Bound states of a tree with ten attractive vertices and four leads

The wires are AB, CD, CE, DF, FI, GH, KL of length 1; BC, DG, HK, IJ of length 2. Half-infinite leads start at D, J and K (two of them). A continuous ψ has the energy ∫ψ′² + Σαψ(vertex)², with α = −2 at A, B, C, F, G, H, I, J, K and L; α = 0 at D and E. Count the levels λ = −κ² below the continuum, and bound them.

Bounds on λ and κ are rounded outwards (lower ones down, upper ones up), and for the supersolution κ coth κℓ is rounded down and κ/sinh κℓ up. Percentages and factors come from the printed bounds, and are rounded up.

For given vertex values, named after the vertices, the least energy is approached with ψ linear on the wires and nearly constant on the leads:

−A² − B²/2 + C²/2 + 5D²/2 + E² − G²/2 − H²/2 − I²/2 − 3J²/2 − K²/2 − L² − 2AB − BC − 2CD − 2CE − 2DF − DG − 2FI − 2GH − HK − IJ − 2KL
= −(A + B)² + (1/2)(B − C)² + (E − C)² − (C + D)² − (3/2)(J + I/3)² − (1/3)(I + 3F)² + 3(F − D/3)² + (19/6)(D − 3G/19)² − (11/19)(G + 19H/11)² + (27/22)(H − 11K/27)² − (19/27)(K + 27L/19)² + (8/19)L².

With six negative squares, there are exactly six negative levels.

Cutting every wire at its midpoint lowers all levels, and forcing ψ = 0 at a vertex's neighbours raises the lowest. Either way, each attractive vertex is left at the centre of a star, whose κ solves one equation.

vertex | cut star | pinned star
A, L | κ[tanh(κ/2)] = 2, κ ≤ 2.4 | κ[coth(κ)] = 2, κ ≥ 1.91
B, G, H, I | κ[tanh(κ/2) + tanh(κ)] = 2, κ ≤ 1.362 | κ[coth(κ) + coth(2κ)] = 2, κ ≥ 0.742
C | κ[2 tanh(κ/2) + tanh(κ)] = 2, κ ≤ 1.107 | unbound: Σ1/ℓ = 5/2 ≥ 2
F | κ[2 tanh(κ/2)] = 2, κ ≤ 1.544 | unbound: Σ1/ℓ = 2 ≥ 2
J | κ[1 + tanh(κ)] = 2, κ ≤ 1.109 | κ[1 + coth(2κ)] = 2, κ ≥ 0.98
K | κ[2 + tanh(κ/2) + tanh(κ)] = 2, κ ≤ 0.685 | κ[2 + coth(κ) + coth(2κ)] = 2, κ ≥ 0.224

So −5.76 ≤ λ₁ ≤ −3.64.

For given vertex values, the least energy plus κ²∫ψ² is a quadratic form. Its matrix Q has the diagonal α + κ×(leads) + Σκ coth κℓ and the off-diagonals −κ/sinh κℓ. At κ = 2.07, (κ coth κℓ, κ/sinh κℓ) is (2.136, 0.531) for ℓ = 1; (2.071, 0.066) for ℓ = 2. Rounded down and applied to (20, 5, 1, 1, 1, 1, 1, 1, 1, 1, 1, 4), Q gives

A: 0.136×20 − 0.531×5 = 0.065
B: 2.207×5 − 0.531×20 − 0.066×1 = 0.349
C: 4.343×1 − 0.066×5 − 0.531×(1 + 1) = 2.951
D: 8.413×1 − 0.531×(1 + 1) − 0.066×1 = 7.285
E: 2.136×1 − 0.531×1 = 1.605
F: 2.272×1 − 0.531×(1 + 1) = 1.21
G: 2.207×1 − 0.066×1 − 0.531×1 = 1.61
H: 2.207×1 − 0.531×1 − 0.066×1 = 1.61
I: 2.207×1 − 0.531×1 − 0.066×1 = 1.61
J: 2.141×1 − 0.066×1 = 2.075
K: 6.347×1 − 0.066×1 − 0.531×4 = 4.157
L: 0.136×4 − 0.531×1 = 0.013

Such a positive vector with no negative row (a supersolution) makes Q positive semidefinite, so λ₁ ≥ −4.2849. In general Q has one negative pivot for each level below −κ². Take the pivots from A to L.

At κ = 2.062 they are 0.130, 0.0030, 2.83, 8.28, 2.03, 2.23, 2.19, 2.06, 2.07, 2.12, 6.31, 0.085, and at 2.061 the negative one is B's −0.017, so −4.2519 ≤ λ₁ ≤ −4.2477.
At κ = 1.975 they are 0.053, −3.91, 4.08, 7.98, 1.98, 2.07, 2.03, 1.88, 1.88, 1.95, 5.98, 0.00028, and at 1.974 the negative ones are B's −4.0 and L's −0.00069, so −3.9007 ≤ λ₂ ≤ −3.8966.
At κ = 1.28 they are −0.506, 1.97, 2.26, 5.30, 1.22, 0.876, 0.781, 0.028, 0.086, 0.117, 0.108, −6.02, and at 1.279 the negative ones are A's −0.51, K's −2.9 and L's −0.30, so −1.6384 ≤ λ₃ ≤ −1.6358.
At κ = 1.265 they are −0.516, 1.93, 2.23, 5.24, 1.20, 0.852, 0.756, −0.031, 0.083, 0.053, 0.364, −2.17, and at 1.264 the negative ones are A's −0.52, H's −0.035, K's −14 and L's −0.47, so −1.6003 ≤ λ₄ ≤ −1.5976.
At κ = 0.954 they are −0.714, 1.33, 1.51, 4.03, 0.731, 0.373, 0.249, −2.71, −1.70, 0.00010, 1.31, −1.28, and at 0.953 the negative ones are A's −0.71, H's −2.7, I's −1.7, J's −0.0020 and L's −1.0, so −0.9102 ≤ λ₅ ≤ −0.9082.
At κ = 0.694 they are −0.844, 0.953, 0.954, 2.90, −0.016, 5.26, −0.011, 74.9, −0.229, 0.077, 0.754, −1.98, and at 0.693 the negative ones are A's −0.84, E's −0.020, G's −0.013, I's −0.28, J's −0.027 and L's −1.2, so −0.4817 ≤ λ₆ ≤ −0.4802.

Against those upper bounds, κ² of the deepest cut stars overstates the binding energies by at most 36%, 48%, 46%, 17%, a factor of 2.1 and a factor of 3.9, and the supersolution, with κ set just above the numerical ground state's, overstates the first by at most 0.88%.

With R the inverse of the zero-energy form's matrix, changing one α by −1/Rᵥᵥ makes that form singular, and a level passes through zero.

vertex | α | Rᵥᵥ | the count becomes
A | −2 | 3/8 | 7 for α < −14/3
B | −2 | 11/8 | 7 for α < −30/11 ≈ −2.73
C | −2 | −5/8 | 5 for α ≥ −2/5
D | 0 | 3/8 | 7 for α < −8/3
E | 0 | 3/8 | 7 for α < −8/3
F | −2 | 3/8 | 7 for α < −14/3
G | −2 | 19/8 | 7 for α < −46/19 ≈ −2.42
H | −2 | 11/8 | 7 for α < −30/11 ≈ −2.73
I | −2 | 3/8 | 7 for α < −14/3
J | −2 | −5/8 | 5 for α ≥ −2/5
K | −2 | 27/8 | 7 for α < −62/27 ≈ −2.30
L | −2 | 19/8 | 7 for α < −46/19 ≈ −2.42